Which solvable potential comes closest to a potential that changes its power?

In the continuum in three dimensions, H = −∇² + V(r) (ħ = 1, mass ½), with V(r) = 4(1 + r²)^(3/2). With n radial nodes, bound the levels (n = 0, ℓ = 1), (n = 1, ℓ = 0), (n = 1, ℓ = 1) and (n = 2, ℓ = 0) by pointwise comparison with solvable potentials. Errors, in brackets, are relative to the kinetic energy.

Bounds are rounded outwards (lower ones down, upper ones up). Errors and the gap come from the printed numbers.

Let U be V plus the centrifugal term. If U − W ≥ c everywhere, min–max puts each level above c plus W's level, and U − W ≤ c puts it below. Each c is proved in interval arithmetic, for rounded parameters. Only some of the forms tried are listed. On each side the last is the best, leaving aside any that barely improves on a simpler one. Errors are measured from the middle of the node count's interval.

For n = 0, ℓ = 1, U = 4(1 + r²)^(3/2) + 2/r², and a validated node count gives 17.714 < E < 17.715, with a kinetic energy near 7.40.
- The oscillator form, W = s(s − 1)/r² + b²r², has the level b(4n + 2s + 1). With s = 2 and b = 2.86: W = 2/r² + 8.1796r² and U − W ≥ 3.112, tightest at r ≈ 0.93. Adding 2.86·5 ≈ 14.300 gives E ≥ 17.41 (4.1%).
- From below, the search found no gain from moving s away from 2 in the oscillator form.
- The trigonometric Rosen–Morse form, W = s(s − 1)α²/sin²(αr) − bα cot(αr), has the level −b²/(2n + 2s)² + α²(n + s)² inside a wall at π/α. With α = 1.5, s = 2.48 and b = 6.15: W = 8.2584/sin²(1.5r) − 9.225 cot(1.5r) and U − W ≤ 5.782, tightest at r ≈ 0.56 and 1.2. Adding 3.72² − (6.15/4.96)² ≈ 12.301 gives E ≤ 18.09 (5.1%).
The gap is 9.2%. This is how far the two best curves lie from U:
r | 0.36 | 0.59 | 0.86 | 1.2 | 1.5
probability inside r | 2% | 15% | 50% | 87% | 98%
oscillator, below | 0.630 | 0.302 | 0.016 | 0.355 | 1.920
trigonometric Rosen–Morse, above | 1.400 | 0.015 | 0.185 | 0.008 | 2.546

For n = 1, ℓ = 0, U = 4(1 + r²)^(3/2), and a validated node count gives 23.977 < E < 23.978, with a kinetic energy near 11.0.
- Oscillator, with s = 1 and b = 2.98: W = 8.8804r² and U − W ≥ 2.395, tightest at r ≈ 1.1. Adding 2.98·7 ≈ 20.860 gives E ≥ 23.25 (6.6%).
- Trigonometric Rosen–Morse, with α = 1.6, s = 1.55 and b = 5.18: W = 2.1824/sin²(1.6r) − 8.288 cot(1.6r) and U − W ≤ 10.29, tightest at r ≈ 0.32 and 1.4. Adding 4.08² − (5.18/5.1)² ≈ 15.615 gives E ≤ 26.0 (18%).

For n = 1, ℓ = 1, U = 4(1 + r²)^(3/2) + 2/r², and a validated node count gives 30.240 < E < 30.241, with a kinetic energy near 14.5.
- Oscillator, with s = 2 and b = 3.07: W = 2/r² + 9.4249r² and U − W ≥ 1.673, tightest at r ≈ 1.2. Adding 3.07·9 ≈ 27.630 gives E ≥ 29.30 (6.5%).
- Trigonometric Rosen–Morse, with α = 1.3, s = 2.74 and b = 10.5: W = 8.057244/sin²(1.3r) − 13.65 cot(1.3r) and U − W ≤ 9.566, tightest at r ≈ 0.52 and 1.5. Adding 4.862² − (10.5/7.48)² ≈ 21.669 gives E ≤ 31.24 (6.9%).

For n = 2, ℓ = 0, U = 4(1 + r²)^(3/2), and a validated node count gives 36.92 < E < 36.93, with a kinetic energy near 18.4.
- Oscillator, with s = 1 and b = 3.15: W = 9.9225r² and U − W ≥ 0.87, tightest at r ≈ 1.3. Adding 3.15·11 ≈ 34.65 gives E ≥ 35.5 (7.7%).
- Trigonometric Rosen–Morse, with α = 1.4, s = 1.7 and b = 7.69: W = 2.3324/sin²(1.4r) − 10.766 cot(1.4r) and U − W ≤ 14.65, tightest at r ≈ 0.30 and 1.6. Adding 5.18² − (7.69/7.4)² ≈ 25.752 gives E ≤ 40.5 (19%).

By these comparisons, the step from (n = 0, ℓ = 1) up to (n = 1, ℓ = 0) is between 5.1 and 8.6, which proves their order.